How much charge puts SiH¹⁴⁺'s 5gγ level at −50/9?

An electron in ℝ³ has H = −½Δ − λ(14/r_A + 1/r_B) in atomic units, with A and B fixed 0.6 apart. 5gγ is the lowest level with axial angular momentum 4. We enclose the coupling λ at which its energy is −50/9.

Bounds are rounded outwards (lower ones down, upper ones up), and the denominator ⟨P·WP⟩ is rounded down. Gaps come from the printed bounds.

Put ξ = (r_A+r_B)/0.6, η = (r_B−r_A)/0.6 and ψ = (x+iy)⁴e^(−ξ)P(ξ,η), with AB along z. Times 2r_Ar_B, the equation becomes LP = λWP, with W = 9ξ + 7.8η ≥ 1.2 and
LP = −(ξ²−1)(P_ξξ − 2P_ξ) − 10ξ(P_ξ − P) − (1−η²)(P_ηη − P) + 10ηP_η.
L is symmetric for the weight [(ξ²−1)(1−η²)]⁴e^(−2ξ), under which ξ and η are independent, with ⟨ξ⟩ = 5627/1182, ⟨ξ²⟩ = 29317/1182, ⟨η²⟩ = 1/11, ⟨η⁴⟩ = 3/143, ⟨η⁶⟩ = 1/143, ⟨η⁸⟩ = 7/2431 and ⟨η¹⁰⟩ = 63/46189.

λ is the lowest eigenvalue of this problem, and Temple's bound needs a floor ρ under the second. The values of 1/λ are the eigenvalues of the attraction relative to −½Δ + 50/9. For one charge Z they are (3/10)Z times 1/5 (once), 1/6, 1/7, …, from hydrogen's levels at m = 4. By Weyl's inequality, the sum's second is at most A's second plus B's first. So 1/λ₂ ≤ (21/5)(1/6) + (3/10)(1/5), and ρ = 25/19 will do. Adding the two top ones already gives λ ≥ 10/9.

L acts as
L(1) = 1 + 10ξ − η²,
L(η) = 11η + 10ξη − η³,
L(η²) = −2 + 23η² + 10ξη² − η⁴,
L(η³) = −6η + 37η³ + 10ξη³ − η⁵,
so P = 7 + 6η + 3η² + η³ has LP = 1 + 70ξ + 60η + 60ξη + 62η² + 30ξη² + 31η³ + 10ξη³ − 3η⁴ − η⁵ and WP = 63ξ + 54.6η + 54ξη + 46.8η² + 27ξη² + 23.4η³ + 9ξη³ + 7.8η⁴.
Then ⟨P·LP⟩/⟨P·WP⟩ ≈ 2779.742/2490.473, the mean, is between 1.11615 and 1.11616, so λ ≤ 1.11616. The residual f = LP − 1.12WP is
1 − 0.56ξ − 1.152η − 0.48ξη + 9.584η² − 0.24ξη² + 4.792η³ − 0.08ξη³ − 11.736η⁴ − η⁵.
Averaged over η, f² is about 3.040 − 1.911ξ + 0.3618ξ², and its exact coefficients give ⟨f²⟩ ≤ 2.92. The variance is at most ⟨f²/W⟩/⟨P·WP⟩, and W ≥ 1.2 puts that under 2.92/(1.2×2490.473) ≤ 0.000978. Temple's bound, mean − variance/(ρ − mean), is λ ≥ 1.11615 − 0.000978/(25/19 − 1.11616) ≥ 1.1112.

Goerisch's device recovers what W ≥ 1.2 wastes: for any polynomial w, ⟨f²/W⟩ ≤ 2⟨fw⟩ − ⟨Ww²⟩ + ⟨(f−Ww)²⟩/1.2. From 2.44 at w = 0, the best w of degrees (0,1) in ξ and η gives 0.497 (λ ≥ 1.11515), (1,2) gives 0.151 (λ ≥ 1.11584), (1,4) gives 0.0910 (λ ≥ 1.11596), (2,6) gives 0.0638 (λ ≥ 1.11602) and (4,8) gives 0.0570 (λ ≥ 1.11603).

At w = 0, dropping any term but the 7 from 7 + 6η + 3η² + η³ leaves [0.27, 1.14] without 6η, [1.01, 1.12] without 3η² and [1.104, 1.117] without η³.

Lehmann's method maximizes Temple's bound over all P of given degrees in ξ and η, still with ρ = 25/19. The small w has the same degrees as P, and the large w, which the gap refers to, one more in ξ and two more in η. Each row raises whichever degree turns out to help more.
degrees | λ ≥ (small w) | λ ≥ (large w) | λ ≤ | gap/λ | time
(0,0) | 0.376 | 1.096 | 1.133 | 3.3% | 1 ms
(0,1) | 1.0796 | 1.1141 | 1.1171 | 0.27% | 2 ms
(0,2) | 1.11367 | 1.11596 | 1.11617 | 0.019% | 3 ms
(0,3) | 1.115706 | 1.116073 | 1.116142 | 0.0062% | 4 ms
(1,3) | 1.116058 | 1.116118 | 1.116133 | 0.0013% | 10 ms
(2,3) | 1.1160988 | 1.1161271 | 1.1161319 | 0.00043% | 30 ms
(3,3) | 1.1161062 | 1.1161290 | 1.1161318 | 0.00025% | 50 ms
(3,4) | 1.11612880 | 1.11613074 | 1.11613146 | 6.5×10⁻⁵% | 80 ms
(4,4) | 1.11613042 | 1.11613121 | 1.11613145 | 2.2×10⁻⁵% | 0.1 s

By scaling, charges 14 and 1 at the distance 0.6λ have the energy (−50/9)/λ². By the virial theorem, distance times energy falls as they part, so SiH¹⁴⁺ at 0.6 has 5gγ above (−50/9)/1.116131 ≥ −4.978.